Exact dimer ground states of a spin-(½, ½, 1, 1) chain with two dimers per cell

Each cell n ∈ ℤ has spins aₙ, bₙ, cₙ and dₙ of lengths ½, ½, 1 and 1 (ħ = 1), in that order. With Tₙ = aₙ + bₙ and Uₙ = cₙ + dₙ,

H = D + λV, D = Σₙ [0.5 Tₙ² + 0.5 Uₙ²], V = Σₙ [bₙ·Uₙ + aₙ₊₁·Uₙ + 2 cₙ₊₁·Uₙ].

Singlets on these dimers have energy 0. Bracket the range −λ₋ ≤ λ ≤ λ₊ in which no state is lower.

Bounds are rounded outwards (lower ones down, upper ones up). Percentages come from the printed bounds.

If C is a spin, or a sum of spins, outside a dimer of total spin T, and has length at most ℓ, then −r T²/2 ≤ C·T ≤ ℓ T²/2, with r = 1 for ℓ = ½ and ℓ + 1 otherwise, the triplet being the worst case. H ≥ 0 as long as each dimer's term in D pays for its terms in λV.

For λ > 0, the terms of V, grouped by dimer, obey (bₙ + aₙ₊₁ + cₙ₊₁)·Uₙ + cₙ₊₁·Uₙ ≥ −(3 + 2) Uₙ²/2, so λ₊ ≥ 1/5. H is also the sum of the translates of

0.5 T₂² + 0.375 U₁² + 0.125 U₂² + λ[b₂·U₂ + a₂·U₁ + 2 c₂·U₁],

which on c₁…d₂ first turns negative at |λ| = 0.3394 for total spin 0, 0.2571 for 1, 0.3890 for 2 and 0.6672 for 3 (and no sooner for any other), so λ₊ ≥ 0.257.

Any state with ⟨λV⟩ < 0 wins once |λ| > ⟨D⟩/|⟨V⟩|. Trial states that gained little or nothing are left out. As a product state that repeats every cell, couple a₁ with b₁ to a singlet, so that ⟨a₁·b₁⟩ = −3/4; couple d₁ with c₂ to a singlet, so that ⟨d₁·c₂⟩ = −2. Per cell this has ⟨D⟩ = 2 and ⟨V⟩ = −4, so λ₊ ≤ 1/2. The best state of a finite run, with singlets elsewhere, gives λ₊ ≤ 0.4628 on c₁…d₂ (total spin 1), 0.4389 on a₁…d₂ (1) and 0.4322 on a₁…b₃ (1). Matrix-product states of bond dimension χ give λ₊ ≤ 0.9908/2.9074 ≤ 0.3408 (χ = 8) and 0.7889/2.4658 ≤ 0.32 (χ = 16). Sharing each term among its copies in a cluster, equally or optimally, gives these lower bounds on λ₊:

best cluster tried of each length | equal shares | optimized | short of 0.32 by | time
c₁…d₂ | 0.237 | 0.257 | 20% | 0.03 s
c₁…a₃ | 0.232 | 0.257 | 20% | 0.08 s
c₁…b₃ | 0.240 | 0.258 | 19% | 0.1 s
c₁…c₃ | 0.225 | 0.2969 | 7.2% | 1 s
b₁…c₃ | 0.239 | 0.2969 | 7.2% | 7 s

So 0.2969 ≤ λ₊ ≤ 0.32. The lower bound comes from the row c₁…c₃, and the upper from the state with χ = 16, by separate certificates that are not printed.

For λ < 0, the terms of −V, grouped by dimer, obey −(bₙ + aₙ₊₁ + cₙ₊₁)·Uₙ − cₙ₊₁·Uₙ ≥ −(2 + 1) Uₙ²/2, so λ₋ ≥ 1/3. H is also the sum of the translates of

0.5 T₂² + 0.46 U₁² + 0.04 U₂² + λ[b₂·U₂ + a₂·U₁ + 2 c₂·U₁],

which on c₁…d₂ first turns negative at |λ| = 0.4351 for total spin 1, 0.4592 for 2, 0.4945 for 3 and 0.6171 for 4 (and no sooner for any other), so λ₋ ≥ 0.435.

As a product state that repeats every cell, point a₁, b₁, c₁, d₁ up. Per cell this has ⟨D⟩ = 4 and ⟨V⟩ = 6, so λ₋ ≤ 2/3. Finite runs give λ₋ ≤ 0.6252 on c₁…d₂ (total spin 1), 0.5772 on a₁…d₂ (1) and 0.5702 on a₁…b₃ (1). Matrix-product states give λ₋ ≤ 1.6967/2.9870 ≤ 0.5681 (χ = 4), 0.8546/1.7241 ≤ 0.4957 (χ = 8), 0.6248/1.2954 ≤ 0.4824 (χ = 16) and 0.6371/1.3265 ≤ 0.4803 (χ = 32). The shares printed above for c₁…d₂ are rounded, so its optimized bound below is higher. Clusters give these lower bounds on λ₋:

best cluster tried of each length | equal shares | optimized | short of 0.4803 by | time
c₁…d₂ | 0.322 | 0.436 | 9.2% | 0.04 s
c₁…a₃ | 0.327 | 0.436 | 9.2% | 0.04 s
c₁…b₃ | 0.330 | 0.436 | 9.2% | 0.1 s
c₁…c₃ | 0.387 | 0.444 | 7.6% | 1 s
b₁…c₃ | 0.416 | 0.444 | 7.6% | 5 s

So 0.444 ≤ λ₋ ≤ 0.4803. The lower bound comes from the row c₁…c₃, and the upper from the state with χ = 32, by separate certificates that are not printed.